One hole at infinite repulsion on a graph of seven sites and nine bonds

Six electrons, at most one to a site, move with the hopping T for each spin, whose one-particle matrix is also called T. For this Hamiltonian H, enclose the lowest eigenvalue E₀, and compare it with the fully polarized states, for
  (a) T = (3c₁†c₂ + 3c₁†c₃ + 3c₁†c₄ + 3c₁†c₅ + c₂†c₆ + c₃†c₆ + c₄†c₆ + c₅†c₆ + c₆†c₇ + h.c.)
  (b) T = (c₁†c₂ + 2c₁†c₃ + c₁†c₄ + c₁†c₅ + c₂†c₆ + c₃†c₆ + c₄†c₆ + c₅†c₆ + c₆†c₇ + h.c.)
  (c) T = (c₁†c₂ + c₁†c₃ + c₁†c₄ + c₁†c₅ + 2c₂†c₆ + 2c₃†c₆ + 2c₄†c₆ + 2c₅†c₆ + 2c₆†c₇ + h.c.)
  (d) T = (3c₁†c₂ + 3c₁†c₃ + 3c₁†c₄ + 3c₁†c₅ + c₂†c₆ + c₃†c₆ + c₄†c₆ + c₅†c₆ + 2c₆†c₇ + h.c.)

Bounds are rounded outwards (lower ones down, upper ones up). Percentages come from the rounded numbers as printed.

(a) Split a state by the hole's site. Each hop maps one part unitarily onto another, so by Cauchy–Schwarz the energy is at least that of one particle whose amplitudes are the parts' norms, with every hopping negative (Nagaoka). For a positive vector, the least ratio of image to vector bounds that matrix from below. The negative hoppings map (17, 9, 9, 9, 9, 6, 1) to (−108, −57, −57, −57, −57, −37, −6), so E₀ ≥ −108/17 ≥ −6.3530.

Among polarized electrons the hole moves with −T. Here −T already has only negative hoppings, so a polarized state is a ground state. The amplitudes (6, 3, 3, 3, 3, 2, 0) go to (−36, −20, −20, −20, −20, −12, −2), and ⟨H⟩ = −480/76 = −120/19 ≤ −6.3157.

Hence −6.3530 ≤ E₀ ≤ −6.3157, a gap of 0.59% of the trial energy's depth below the spectrum's mean (at 0). Numerically (uncertified) E₀ ≈ −6.3326, so the lower bound has 55% of the slack.

(b) The negative hoppings map (20, 11, 17, 11, 11, 17, 6) to (−67, −37, −57, −37, −37, −56, −17), so E₀ ≥ −37/11 ≥ −3.3637.

Here −T already has only negative hoppings, so a polarized state is a ground state. The amplitudes (7, 4, 6, 4, 4, 6, 2) go to (−24, −13, −20, −13, −13, −20, −6), and ⟨H⟩ = −576/173 ≤ −3.3294.

Hence −3.3637 ≤ E₀ ≤ −3.3294, a gap of 1.0% of the trial energy's depth below the spectrum's mean (at 0). Numerically E₀ ≈ −3.3315, so the lower bound has 94% of the slack.

(c) The negative hoppings map (5, 6, 6, 6, 6, 12, 5) to (−24, −29, −29, −29, −29, −58, −24), so E₀ ≥ −29/6 ≥ −4.8334.

Here −T already has only negative hoppings, so a polarized state is a ground state. The amplitudes (3, 4, 4, 4, 4, 8, 3) go to (−16, −19, −19, −19, −19, −38, −16), and ⟨H⟩ = −704/146 = −352/73 ≤ −4.8219.

Hence −4.8334 ≤ E₀ ≤ −4.8219, a gap of 0.24% of the trial energy's depth below the spectrum's mean (at 0). Numerically E₀ ≈ −4.8284, so the upper bound has 57% of the slack.

(d) The negative hoppings map (15, 8, 8, 8, 8, 6, 2) to (−96, −51, −51, −51, −51, −36, −12), so E₀ ≥ −32/5 = −6.4.

Here −T already has only negative hoppings, so a polarized state is a ground state. The amplitudes (8, 4, 4, 4, 4, 3, 1) go to (−48, −27, −27, −27, −27, −18, −6), and ⟨H⟩ = −876/138 = −146/23 ≤ −6.3478.

Hence −6.4 ≤ E₀ ≤ −6.3478, a gap of 0.82% of the trial energy's depth below the spectrum's mean (at 0). Numerically E₀ ≈ −6.3592, so the lower bound has 78% of the slack.